Barta's bound for the Heisenberg model on a 17-site fragment of the simple cubic lattice

For 17 spins 1/2, H = Σ Sᵢ·Sⱼ over 26 bonds: 1–2, 1–7, 2–3, 2–8, 3–9, 4–5, 4–7, 4–13, 5–6, 5–8, 6–9, 6–14, 7–8, 7–10, 7–15, 8–9, 8–11, 8–16, 9–12, 9–17, 10–11, 11–12, 13–15, 14–17, 15–16, 16–17. Bound the lowest energy E with total Sᶻ = 1/2, and the step from E to the lowest energy with Sᶻ = 3/2.

Bounds are rounded outwards (lower ones down, upper ones up) unless marked “about”. Errors and the step's range come from the printed bounds.

Rotating the sublattice {2,5,7,9,11,13,14,16} by π about z (Marshall) makes every exchange element −1/2, so E ≥ min Hψ/ψ for any ψ > 0 on the 24,310 configurations with 8 spins down. By Lieb–Mattis the ground state has spin (9 − 8)/2 = 1/2, so E is its energy. If a counts antiparallel bonds, ψ = 1 has Hψ/ψ = 6.5 − a. As a is at most 26 and averages 26×2×8×9/(17×16) = 234/17, −19.5 ≤ E ≤ −7.264.

Take ψ = tᵃ with t = 1.24. Exchanging an antiparallel bond's spins adds −½t^(the change in a) to the diagonal energy. The worst configuration at each a:
a | configurations | down spins of the worst | Hψ/ψ
26 | 1 | {2,5,7,9,11,13,14,16} | −6.5 − ½(8t⁻³ + 4t⁻⁴ + 4t⁻⁵ + 4t⁻⁶ + 4t⁻⁷ + 2t⁻⁹) ≥ −11.265
24 | 4 | {1,3,4,6,8,10,15,17} | −5.5 − ½(t⁻¹ + 7t⁻³ + 6t⁻⁴ + 3t⁻⁵ + 2t⁻⁶ + 4t⁻⁷ + t⁻⁹) ≥ −10.311
23 | 14 | {1,3,4,6,8,11,15,17} | −5 − ½(2t + 8t⁻³ + 8t⁻⁴ + 5t⁻⁵) ≥ −10.883
22 | 14 | {2,5,7,9,11,13,14,15} | −4.5 − ½(t⁴ + 2t⁻¹ + 7t⁻³ + 4t⁻⁴ + 6t⁻⁵ + t⁻⁶ + t⁻⁷) ≥ −10.442
21 | 66 | {1,4,6,8,9,10,15,17} | −4 − ½(2t³ + 4t⁻¹ + 2t⁻² + 4t⁻³ + 2t⁻⁴ + 4t⁻⁵ + 2t⁻⁶ + t⁻⁷) ≥ −10.711
20 | 194 | {2,4,6,7,9,11,15,17} | −3.5 − ½(4 + 10t⁻¹ + 6t⁻³) ≥ −11.106
19 | 348 | {2,5,7,8,9,11,13,14} | −3 − ½(t⁷ + 6t⁻¹ + 4t⁻² + 6t⁻³ + 2t⁻⁴) ≥ −10.971
18 | 769 | {2,4,7,8,9,11,14,15} | −2.5 − ½(2t³ + 2t + 2 + 8t⁻¹ + 2t⁻² + 2t⁻³) ≥ −11.048
17 | 1546 | {2,5,7,8,11,13,14,16} | −2 − ½(t⁹ + 2t + 2 + 4t⁻¹ + 2t⁻² + 4t⁻³ + 2t⁻⁴) ≥ −11.441
16 | 2444 | {2,3,5,7,8,11,13,14} | −1.5 − ½(2t⁵ + t³ + 3t + 1 + 3t⁻¹ + 2t⁻² + 3t⁻³ + t⁻⁴) ≥ −10.604
15 | 3400 | {2,5,6,8,9,10,13,16} | −1 − ½(t⁵ + 2t³ + t² + 3t + 3 + 5t⁻¹) ≥ −10.518
14 | 4146 | {1,2,5,8,11,13,14,16} | −0.5 − ½(t⁷ + t⁵ + 2t³ + 2t + 4 + 4t⁻¹) ≥ −10.980
13 | 4080 | {2,4,5,8,11,13,14,16} | −½(t⁷ + t⁵ + t⁴ + t² + 5t + 2 + 2t⁻¹) ≥ −10.578
12 | 3296 | {1,3,6,7,9,10,12,15} | 0.5 − ½(2t⁵ + 2t⁴ + 2t² + 6t) ≥ −10.054
11 | 2212 | {2,4,5,7,8,11,15,16} | 1 − ½(t⁹ + 2t⁴ + 6t + 2t⁻¹) ≥ −9.357
10 | 1086 | {1,2,4,5,7,8,11,16} | 1.5 − ½(t⁹ + t⁴ + 2t³ + 2t² + 2t + 1 + t⁻¹) ≥ −8.736
9 | 474 | {1,4,5,6,7,10,14,15} | 2 − ½(t⁷ + t⁶ + t⁵ + 3t³ + t² + t + t⁻¹) ≥ −8.190
8 | 161 | {1,4,6,7,10,13,14,15} | 2.5 − ½(t⁹ + 2t⁴ + 3t³ + t² + 1) ≥ −7.459
7 | 50 | {1,2,4,5,7,8,10,11} | 3 − ½(t⁷ + t⁶ + t⁵ + t⁴ + 3t³) ≥ −6.580
6 | 5 | {1,2,3,4,7,10,13,15} | 3.5 − ½(t⁷ + 2t⁵ + 2t⁴ + t³) ≥ −5.003
So E ≥ −11.441. Raising t worsens the row a = 17, and lowering it a = 26. Numerically, those values of a hold 12% and 11% of the true state's weight.

For comparison, H is the sum of the stars of 2, 3 and 5 bonds around {2,5,7,9,11,13,14,16}, with the minima −(2 + 2)/4, −(3 + 2)/4 and −(5 + 2)/4, so E ≥ −2×1 − 4×1.25 − 2×1.75 = −10.5.

The eigenvector certifies −9.51181 ≤ E ≤ −9.51180. Barta's and Rayleigh's bounds, each optimized, with parameters counted after symmetry and errors relative to that upper end:
  tᵃ (1 parameter): −11.347 (19%) and −9.072 (4.6%)
  a factor per bond and site (14 parameters, 0.2 s): −10.439 (9.7%) and −9.315 (2.1%)
  + pairs at distance 2 (29 parameters, 0.4 s): −10.162 (6.8%) and −9.404 (1.1%)
  + all pairs (38 parameters, 0.5 s): −9.988 (5.0%) and −9.430 (0.86%)
Rayleigh's best t is about 1.349, and at its unrounded value Barta's bound is about −15.1.

With 7 spins down, such functions give [−9.583, −8.955]. So by them alone the step lies between −9.583 + 9.43 = −0.153 and −8.955 + 9.988 = 1.033, which doesn't even show its sign. That sector's eigenvector certifies [−9.01184, −9.01183], and the two eigenvectors narrow the difference to [0.49996, 0.49998].